A moment bootstrap for the Hubbard model on the tetrahelix at n = 3/2

Spin-½ electrons move on an infinite one-dimensional lattice. The bonds are of three types:
  α (first neighbours): j–(j+1)
  β (second neighbours): j–(j+2)
  γ (third neighbours): j–(j+3)
Each site has six bonds.

  H = −Σ_bonds t T_ij + Σ_sites U d_i,

with T_ij = Σ_σ (c†_iσ c_jσ + h.c.), n_i = n_i↑ + n_i↓ and d_i = n_i↑ n_i↓. Here t = 1 and U = 4. There are n = 3/2 electrons per site, and e is the ground-state energy per site. Which families of operators raise the lower bound on e most?

Bounds on e are rounded outwards (lower ones down, upper ones up), and a tiny safety margin can shift even round values. Gaps and percentages come from the rounded bounds.

For any operators O_a, the matrix ⟨O_a† O_b⟩ is positive semidefinite. The expectation values (moments) of a ground state averaged over the symmetries of H obey this. So the least energy of all symmetric moments that do, and that have the given density, is a lower bound, which a sum of squares certifies. The equation of motion
  [c_3↑, H] = −[c_0↑ + c_1↑ + c_2↑ + c_4↑ + c_5↑ + c_6↑] + 4 n_3↓ c_3↑
suggests which O to try.

Positive density matrices on single bonds, kept throughout, give e ≥ −1.0001. At that optimum the amplitudes g = ⟨c†_i↑ c_j↑⟩ around a site have Σg² = 6 × 0.250² ≈ 0.375, above Pauli's limit ⟨n↑⟩(1 − ⟨n↑⟩) = 0.750 × 0.250 ≈ 0.188. Operators are taken from windows: those of radius 0 to 2, counted in bonds, around the sites 0 1 2 3 hold 4, 10 and 16 sites. Taking as O every c_i and c†_i in the largest window gives 0.8397. That optimum has Σg² = 2 × 0.008² + 2 × 0.102² + 2 × 0.180² ≈ 0.086. The site is empty, spin up, spin down or doubly occupied with probabilities 0, 0.250, 0.250 and 0.500, for which Cauchy–Schwarz allows 0.250(√0 + √0.500)² ≈ 0.125. Adding b_iσ = (2n_i,−σ − 1)c_iσ gives 0.9036. With windows of radius 0, 1 and 2 this bound is 0.6844, 0.8248 and 0.9036.

Upper bounds come from trial states. Uncorrelated sites, filled at random so as to minimize just the on-site terms, have energy 2. A Hartree–Fock state in a tripled cell (local spins up to 0.18, hardly any net spin) gives e ≤ 1.1054. Matrix-product states of bond dimension 16, 40 and 100 give e ≤ 1.1202, 1.0718 and 1.0455. A gap is the distance from a lower bound to 1.0455, relative to the energy 2 − 1.0455 = 0.9545 gained over the uncorrelated sites.

Each round now tries every remaining family and keeps the best. One-site operators fill the window of radius 1, and the others that of radius 0, which has 6 bonds. Here a pair i, j is a bond; a triple i, j, k is any three connected sites; ñ_i = n_i − 1; S is the spin. Adjoints and all spin components are included. The 4-site ρ is the density matrix of the sites 0 1 2 3. A ground state also has ⟨[H, O]⟩ = 0, which is tried for number-conserving O of low degree whose equation needs no new moments. Each entry is the rise of the rounded lower bound, in percent of the distance 0.1419 from 0.9036 to the upper bound, and 0 stands for anything under 0.05.
family | new moments at first | round 1 | round 2 | round 3 | round 4 | round 5 | round 6
{n_i, n_i², S_i, c†_i c_j} | 77 | 0 | 0.1 | 0.3 | 0 | 0 | 0
{c_i c_i, c_i c_j} | 36 | 0 | 0 | 0 | 0 | 0 | 0.1
ñ_i c_j | 95 | 3.1 | 2.0 | 2.0 | kept | kept | kept
S_i c_j | 102 | 10.8 | kept | kept | kept | kept | kept
c†_i c_j c_j | 107 | 0.7 | 1.3 | 0.6 | 0.6 | 0.8 | kept
S_i S_j | 8 | 0 | 0 | 0 | 0 | 0 | 0
S_i b_j | 102 | 8.4 | 2.5 | kept | kept | kept | kept
ñ_i b_j | 95 | 3.4 | 1.3 | 1.8 | 0.6 | 0.4 | 0.3
c†_i c_j c_k | 298 | 0 | 1.1 | 1.4 | 1.3 | kept | kept
4-site ρ | 446 | 0.6 | 1.3 | 1.1 | 0.4 | 0.4 | 0.3
⟨[H, O]⟩ = 0 | 0 | no equations | no equations | no equations | no equations | 0.2 | 1.0
Once S_i c_j is in, the gain from c†_i c_j c_k grows from 0% to 1.1%. Once c†_i c_j c_j is in, the gain from ⟨[H, O]⟩ = 0 grows from 0.2% to 1.0%. Most of what S_i b_j offered in round 1 is also supplied by S_i c_j.

In the ladder each row adds to those above it. The last columns are some uncertified means at one optimum. Sums and limits use their unrounded values.
added | moments | largest matrix | seconds for this solve alone | lower bound | gap | T_ij on α | T_ij on β | T_ij on γ | S_i·S_j on α | S_i·S_j on β | Σg² | its Cauchy–Schwarz limit
bonds only | 26 | 4 | <0.1 | −1.0001 | 214% | 1.000 | 1.000 | 1.000 | 0.000 | 0.000 | 0.375 | 0.125
c_i | 38 | 16 | <0.1 | 0.8397 | 22% | 0.032 | 0.408 | 0.721 | −0.072 | −0.053 | 0.086 | 0.125
b_i | 62 | 32 | <0.1 | 0.9036 | 15% | 0.040 | 0.410 | 0.654 | −0.326 | −0.202 | 0.075 | 0.140
S_i c_j | 164 | 44 | 0.1 | 0.9189 | 13% | 0.058 | 0.398 | 0.648 | 0.009 | −0.010 | 0.073 | 0.151
S_i b_j | 272 | 56 | 0.3 | 0.9224 | 13% | 0.059 | 0.396 | 0.647 | 0.005 | −0.009 | 0.072 | 0.152
ñ_i c_j | 385 | 68 | 0.4 | 0.9252 | 13% | 0.057 | 0.401 | 0.644 | 0.006 | −0.008 | 0.072 | 0.154
c†_i c_j c_k | 682 | 92 | 1 | 0.9270 | 12% | 0.059 | 0.396 | 0.647 | 0.003 | −0.011 | 0.072 | 0.154
c†_i c_j c_j | 769 | 104 | 2 | 0.9281 | 12% | 0.062 | 0.391 | 0.648 | 0.003 | −0.010 | 0.072 | 0.155
⟨[H, O]⟩ = 0 | 769 | 104 | 2 | 0.9295 | 12% | 0.059 | 0.395 | 0.647 | 0.003 | −0.008 | 0.072 | 0.155
all the others at once | 1122 | 116 | 3 | 0.9301 | 12% | 0.059 | 0.395 | 0.648 | 0.003 | −0.008 | 0.072 | 0.156
A spin with six neighbours has Σ_j S_i·S_j ≥ −2. In the row 'b_i', a site holds a spin with probability 0.497, which allows −0.994, yet the sum is −1.301. The later rows respect this to 0.01.

From the bound 0.9295 after round 6, leaving out c_i costs 0.1375; b_i costs 0.0389; S_i c_j costs 0.0081; ñ_i c_j costs 0.0035; c†_i c_j c_k costs 0.0031; S_i b_j costs 0.0028; c†_i c_j c_j costs 0.0022; ⟨[H, O]⟩ = 0 costs 0.0014.

The gap 0.1154 of the best bound splits among the terms of H by the difference of their uncertified means:
term | coefficient per site | mean in the bound | in the best trial state | part of the gap
d_i | 4 | 0.5079 | 0.5176 | 0.039
T_ij on α bonds | −1 | 0.0593 | 0.0970 | −0.038
T_ij on β bonds | −1 | 0.3946 | 0.2873 | 0.107
T_ij on γ bonds | −1 | 0.6475 | 0.6406 | 0.007

Result: 0.9301 ≤ e ≤ 1.0455, a gap of 12%. The best mean-field energy found, 1.1054, is too high by 0.0599 to 0.1753.